Blume–Capel model on the honeycomb bilayer, with J₁, J₁′, h and D

The infinite honeycomb bilayer consists of the integer points (x, y, z) with z = 0 or 1 and x − y not divisible by 3, with metric R² = x² + xy + y² + z². Each site has a spin S = 0 or ±1, and H = Σ J SᵢSⱼ + Σ D Sᵢ² − Σ h Sᵢ, counting each pair once, with couplings labelled by symmetry class.

class | R² | example | pairs per site
1 | 1 | (1,0,0) to (0,1,0), Δz = 0 | 3/2
1′ | 1 | (1,0,0) to (1,0,1), Δz = ±1 | 1/2

Bound the ground-state energy per site, E₀, for (J₁, J₁′, h, D) = (−4, 4, 3, 2), (3, 2, 1, 2) and (−4, −2, 1, 3).

With spatial averages M = ⟨S⟩, Q = ⟨S²⟩ and C = ⟨SᵢSⱼ⟩, the energy per site is E = (3/2)J₁C₁ + (1/2)J₁′C₁′ − hM + DQ. An inequality that holds in every state of a small cluster can be averaged over all the cluster's symmetry images. That makes it a linear constraint on these moments in any configuration, periodic or not. Below, a, b, c, … are the values on a cluster's sites, in order, and brackets give the classes of their pairs. Each step adds a constraint that the last optimum violates, and minimizes E again. The steps were picked from a wider search, with the final certificate known.

For (−4, 4, 3, 2), E = −3M + 2Q − 6C₁ + 2C₁′. Term by term, E ≥ −11 at the moments (M, Q, C₁, C₁′) = (1, 0, 1, −1).
On the site a (1,0,0), the integer N = a has ⟨N⟩ = M and ⟨N²⟩ = Q, so N(N−1) ≥ 0 gives L₁ = −M + Q ≥ 0. It was −1 at the last optimum; now linear programming gives E ≥ −9 at (1, 1, 1, −1).
On (1,0,0), (1,0,1) [in class 1′], (a+b)(a+b−1) ≥ 0 gives L₂ = −M + Q + C₁′ ≥ 0. It was −1; now E ≥ −7 at (1, 1, 1, 0).
On the sites of L₂, (a+b−1)(a+b−2) ≥ 0 gives L₃ = 1 − 3M + Q + C₁′ ≥ 0. It was −1; now E ≥ −13/2 at (1/2, 1/2, 1, 0).
On (1,0,0), (0,1,0) [in class 1], (b−a)(b−a−1) ≥ 0 gives L₄ = Q − C₁ ≥ 0. It was −1/2, but (1/2, 1, 1, −1/2) still reaches −13/2.
On the sites of L₂, −a − b + ab ≥ −1 in all 3² states, so L₅ = 1 − 2M + C₁′ ≥ 0. It was −1/2; now E ≥ −6 at (0, 1, 1, −1).
The certificate is E + 6 = L₂ + L₄ + L₅ + 5(1 − C₁), in which no term is negative. From above, a search of periodic cells suggests S = −1 where z ≡ 0 mod 2; otherwise S = +1 (4-site cell). Per cell SᵢSⱼ sums to 6 over 6 and −2 over 2 pairs, which matches the optimum, so E₀ = −6.
Relative to the ordering energy (a uniformly random configuration’s energy minus this one’s), 4/3 + 6 = 22/3, the gap went 68%, 41%, 14%, 6.8%, 6.8%, 0, and dropping one constraint reopens it to 6.8% (L₄) or 6.8% (L₅). Dropping just L₂ costs nothing. For general couplings the multipliers are J₁′ − h on L₂, h + D − J₁′ on L₄, (2h − J₁′)/2 on L₅ and (2J₁′ − 3J₁ − 2h − 2D)/2 on (1 − C₁). Varying h alone, the proof holds for 2 ≤ h ≤ 4. Above 4 the structure is beaten by S = +1 everywhere, with moments (1, 1, 1, 1).

For (3, 2, 1, 2), E = −M + 2Q + (9/2)C₁ + C₁′. With L₁ to L₅, E ≥ −9/2 at (0, 0, −1, 0).
On the sites of L₄, (a+b)(a+b−1) ≥ 0 gives L₆ = −M + Q + C₁ ≥ 0. It was −1, but (−1, 0, −1, −1) still reaches −9/2.
On the sites of L₂, (a+b)(a+b+1) ≥ 0 gives L₇ = M + Q + C₁′ ≥ 0. It was −2; now E ≥ −7/2 at (0, 1, −1, −1).
The certificate is E + 7/2 = (1/2)L₂ + L₆ + (1/2)L₇ + (7/2)(1 + C₁). Take S = −1 where x − y + z ≡ 0, 1 mod 3; otherwise S = +1 (4-site cell). Per cell SᵢSⱼ sums to −6 over 6 and −2 over 2 pairs, which matches the optimum, so E₀ = −7/2.
Relative to the ordering energy, 4/3 + 7/2 = 29/6, the gap went 21%, 21%, 0, and dropping one constraint reopens it to 21% (L₆) or 21% (L₇). Dropping just L₂ costs nothing. For general couplings the multipliers are (J₁′ + h − D)/2 on L₂, (2D − J₁′)/2 on L₆, (D − h)/2 on L₇ and (3J₁ + J₁′ − 2D)/2 on (1 + C₁). Varying h alone, the proof holds for 0 ≤ h ≤ 2.

For (−4, −2, 1, 3), E = −M + 3Q − 6C₁ − C₁′. With L₁ to L₇, E ≥ −5 at (1, 1, 1, 1).
The certificate is E + 5 = L₁ + 2L₄ + 4(1 − C₁) + (1 − C₁′). Take S = +1 everywhere. Per cell SᵢSⱼ sums to 6 over 6 and 2 over 2 pairs, which matches the optimum, so E₀ = −5.
Relative to the ordering energy, 2 + 5 = 7, dropping one constraint reopens the gap to 29% (L₄). Dropping just L₁ costs nothing. As M = 1 − L₁ + L₄ − (1 − C₁), and M ≤ 1 always, any configuration within ε of E₀ has 1 − ε ≤ M ≤ 1.

The searches whose results were kept took 0.2 s.